A particle in a floor plan of nine rectangles

· A · ·
· B C D
E F G ·
H I · ·

The columns are 4, 1, 1 and 1 wide, and the rows, from the top, 4, 3, 2 and 1 high. Bound the lowest eigenvalue λ of the continuum −∇² in the lettered region, with ψ = 0 on its walls. Then bound the probabilities of some well-occupied rectangles.

Bounds, including those on probabilities, are rounded outwards (lower ones down, upper ones up). Gaps and the probabilities' ranges come from the printed bounds.

Enlarging the region lowers λ, so the enclosing 7×10 box gives λ ≥ π²(1/49 + 1/100) ≥ 0.3001. Rounding it into a disc of the same area 30 also lowers it (Faber–Krahn), so λ ≥ 2.4048²π/30 ≥ 0.6056. Along a wall-to-wall chord of length ℓ, the kinetic energy is at least π²/ℓ² per unit probability. Summed over the axis-parallel chords through a point, 1/ℓ² is 1/100 + 1/36 = 17/450 in F; 1/100 + 1/25 = 1/20 in I; 1/36 + 1/25 = 61/900 in G; 1/100 + 1/9 = 109/900 in B; 1/36 + 1/9 = 5/36 in E; 1/25 + 1/9 = 34/225 in C and H; and no less in A and D. So λ ≥ 17π²/450 ≥ 0.3728.

The inscribed 5×3 rectangle EFHI gives λ ≤ 34π²/225 ≤ 1.492. A better trial state mixes the normalized ground states of three rectangles, each extended by zero: u₁ on EFHI (5×3, level 1.492), u₂ on EFG (6×2, level 2.742) and u₃ on BCFG (2×5, level 2.863). Where they overlap, (∫uᵢuⱼ, ∫∇uᵢ·∇uⱼ) is (0.770, 1.06) for u₁u₂; (0.0299, −0.133) for u₁u₃; (0.163, 0.110) for u₂u₃. These are rounded to the safe side, and ψ = 20u₁ + u₂ + 3u₃ has ∫ψ² ≥ 445.366 and ∫|∇ψ|² ≤ 652.409, so λ ≤ 1.465.

Hersch's method gives each shared edge its own number p, and adds p∫ψ² over that edge to the energy on one side and −p∫ψ² on the other, which changes nothing in total. Each rectangle then separates into intervals with these Robin coefficients at their ends (∞ at walls), and λ is at least the lowest rectangle's level. The table gives each interval's two coefficients and its ground state, with rounded constants and coordinates measured within the rectangle, and adds up the exact levels, each rounded down.

rectangle | x ends: ground state | y ends: ground state | level ≥
A | (∞, ∞): sin(πx) | (−2.93, ∞): sinh(2.93(4−y)) | 9.869 − 8.585 = 1.284
B | (∞, −0.24): sin(1.40x) | (−0.83, 2.93): sinh(0.823(3−y) + 0.29) | 1.963 − 0.678 = 1.285
C | (0.24, 0.93): cos(0.991x − 0.24) | (0.05, ∞): sin(0.554(3−y)) | 0.982 + 0.306 = 1.288
D | (−0.93, ∞): sin(0.455(1−x)) | (∞, ∞): sin(πy/3) | 0.207 + 1.096 = 1.303
E | (∞, 0.02): sin(0.405x) | (0.64, ∞): sin(1.06(2−y)) | 0.164 + 1.118 = 1.282
F | (−0.02, 0.74): cos(0.751x + 0.027) | (1.13, 0.83): cos(0.850y − 0.93) | 0.564 + 0.722 = 1.286
G | (−0.74, ∞): sin(0.861(1−x)) | (∞, −0.05): sin(0.752y) | 0.740 + 0.565 = 1.305
H | (∞, 0.36): sin(0.540x) | (∞, −0.64): sin(1.00y) | 0.291 + 1.005 = 1.296
I | (−0.36, ∞): sin(1.30(1−x)) | (∞, −1.13): sinh(0.633y) | 1.692 − 0.401 = 1.291

Hence λ ≥ 1.282, set by E. Subdividing tightens this. Each row below uses the optimal p on its grid for the lower bound, and Rayleigh–Ritz with piecewise biquadratic functions for the upper one. Graded parts grow as 1:3:5:… from both ends.

parts per side | numbers p | functions | lower | upper | gap/upper | time
1 | 10 | 21 | 1.287 | 1.413 | 8.9% | 5 ms
2 equal | 56 | 113 | 1.339 | 1.396 | 4.1% | 10 ms
4 equal | 256 | 513 | 1.367 | 1.391 | 1.7% | 30 ms
8 equal | 1088 | 2177 | 1.3793 | 1.3891 | 0.71% | 80 ms
8 graded | 1088 | 2177 | 1.3833 | 1.3883 | 0.36% | 0.1 s
16 graded | 4480 | 8961 | 1.3866 | 1.3881 | 0.11% | 0.4 s

The certificate's 1.282 closes 86% of the gap between Faber–Krahn's 0.6056 and the upper bound 1.3881.

Add a potential ±v where the ground state has probability P. As a trial state it gives λ(±v) ≤ λ ± vP, so with λ ≤ 1.3881, Hersch's lower bounds on λ(+v) and λ(−v) confine P.

place | v | λ(+v) ≥ | λ(−v) ≥ | proved range of P | best trial state
E | 0.1 | 1.4486 | 1.3200 | 60.5% to 68.1% | 64.7%
H | 0.2 | 1.4142 | 1.3549 | 13.0% to 16.6% | 14.9%
F | 0.2 | 1.4103 | 1.3567 | 11.1% to 15.7% | 13.2%